The ground-state spin of Mn₈Ni₄ as a 12-site fragment of the kagome lattice

Sites 1, 2, 5, 10 are Ni²⁺ (s = 1); sites 3, 4, 6, 7, 8, 9, 11, 12 are Mn²⁺ (s = 5/2). H = Σ J Sᵢ·Sⱼ over 16 bonds (model values, cm⁻¹):
J = 8 on 1–2, 5–10
J = 6 on 3–6, 3–7, 4–8, 4–9, 6–7, 7–8, 7–11, 8–9, 8–11, 11–12
J = 4 on 1–3, 2–3, 5–6, 6–10
Without diagonalizing, which total spin from 0 to 24 has the least energy E(S)? M is the total Sᶻ.

Bounds are rounded outwards (lower ones down, upper ones up). Differences and the percentage come from the printed bounds.

Lieb–Mattis fails on the loop 1–2–3–1, with its 3 antiferromagnetic bonds. A best collinear state turns 3, 4, 6, 11 down and frustrates 1–2, 3–6, 5–10, 7–8, 8–9, for an energy −431 + 2×128.5 = −174 and |M| = 4. Others tie with it at |M| = 0, 1 and 5. A matrix-product state certifies E(0) ≤ −295.72. Any sector with a lower bound above that is out.

Split H − 14M into solvable pieces, whose minima add up to a lower bound. S(A) sums the spins on the sites A, and a ⊗ b → c gives the sizes of two spins and of their sum. M′ is a piece's own M:
  4 S₁·S₂ − 8M′ is least at 1 ⊗ 1 → 1: 4×(−1) − 8×1 = −12; likewise S₅·S₁₀
  6 S₁₁·S₁₂ − 14M′ is least at 5/2 ⊗ 5/2 → 2: 6×(−5.75) − 14×2 = −62.5
  2 S(1,2,3)² − 6M′ is least at spin 1/2: 2×0.75 − 6×(1/2) = −1.5; likewise S(5,6,10)²
  3 S(3,6,7)² − 8M′ is least at spin 1/2: 3×0.75 − 8×(1/2) = −1.75
  3 S(4,8,9)² − 14M′ is least at spin 3/2: 3×3.75 − 14×(3/2) = −9.75
  3 S(7,8,11)² is least at spin 1/2: 3×0.75 = 2.25
Bonds in several pieces get their full J: 2×4 = 8 on 1–2 (and bonds equivalent by symmetry). The pieces' fields total 8 + 6 = 14 on 1, 2, 3, 5, 6, 10; 14 on 4, 8, 9, 11, 12; 8 on 7. The field missing on single spins costs at most 6×(5/2) = 15. Subtract the squares' s(s+1) terms, 287.25. The sum is −2×12 − 62.5 − 2×1.5 − 1.75 − 9.75 + 2.25 − 15 − 287.25 = −401, so at M = S, E(S) ≥ −401 + 14S. That reaches −295.72 at S ≈ 7.52, and excludes S ≥ 8.

A moment bound minimizes ⟨H⟩ requiring only ⟨O†O⟩ ≥ 0 for spin polynomials O of a given degree (at degree 3, scalars and vectors on connected sites), and that S² acts as S(S+1) in the moments used. Optimality adds two facts about a sector's lowest state: ⟨[H, Sᵢ·Sⱼ×Sₖ]⟩ = 0, and ⟨[O, [H, O]]⟩ ≥ 0 for O = Σ c Sᵢ·Sⱼ. Certified bounds on E(S) (costs are for S = 0), with a dash where one wasn't run:
S | multiplets | degree 1 (26 moments, <0.1 s) ≥ | degree 2 (530, 0.5 s) ≥ | + optimality (530, 0.6 s) ≥ | + degree 3 (1436, 2 s) ≥ | trial ≤
0 | 186,652 | −336.38 | −301.77 | −300.54 | −296.91 | −295.72
1 | 541,038 | −338.25 | −301.99 | −300.73 | −297.23 | −295.30
2 | 841,710 | −337.45 | −299.91 | −298.66 | −295.17 | −293.30
3 | 1,062,327 | −334.88 | −295.82 | −294.53 | – | –
4 | 1,188,633 | −330.59 | −289.77 | – | – | –
5 | 1,219,658 | −324.59 | −281.83 | – | – | –
6 | 1,166,434 | −316.89 | −272.00 | – | – | –
7 | 1,048,716 | −307.50 | −260.23 | – | – | –
The spins not listed are already excluded.

Degree 1 removes none; degree 2 removes S = 4 to 7; optimality removes S = 3; degree 3 removes S = 2. E(0) is enclosed to 1.19 cm⁻¹ (0.40% of 295.72). The bounds don't decide between S = 0 and 1. The trial energy for S = 1 is 0.42 cm⁻¹ above that for 0, and E(1) is enclosed to 1.93.

Uncertified, symmetrized ⟨Sᵢ·Sⱼ⟩ at S = 0 in the last relaxation (trial state in brackets), for one bond of each symmetry class: −1.01 (−1.00) on 1–2, −1.63 (−1.63) on 1–3, −3.55 (−3.29) on 3–6, −4.07 (−4.14) on 3–7, −3.49 (−3.24) on 4–8, −5.30 (−5.75) on 4–9, −3.91 (−4.13) on 7–8, −3.22 (−3.05) on 7–11, −3.35 (−3.21) on 8–11, −8.00 (−8.08) on 11–12.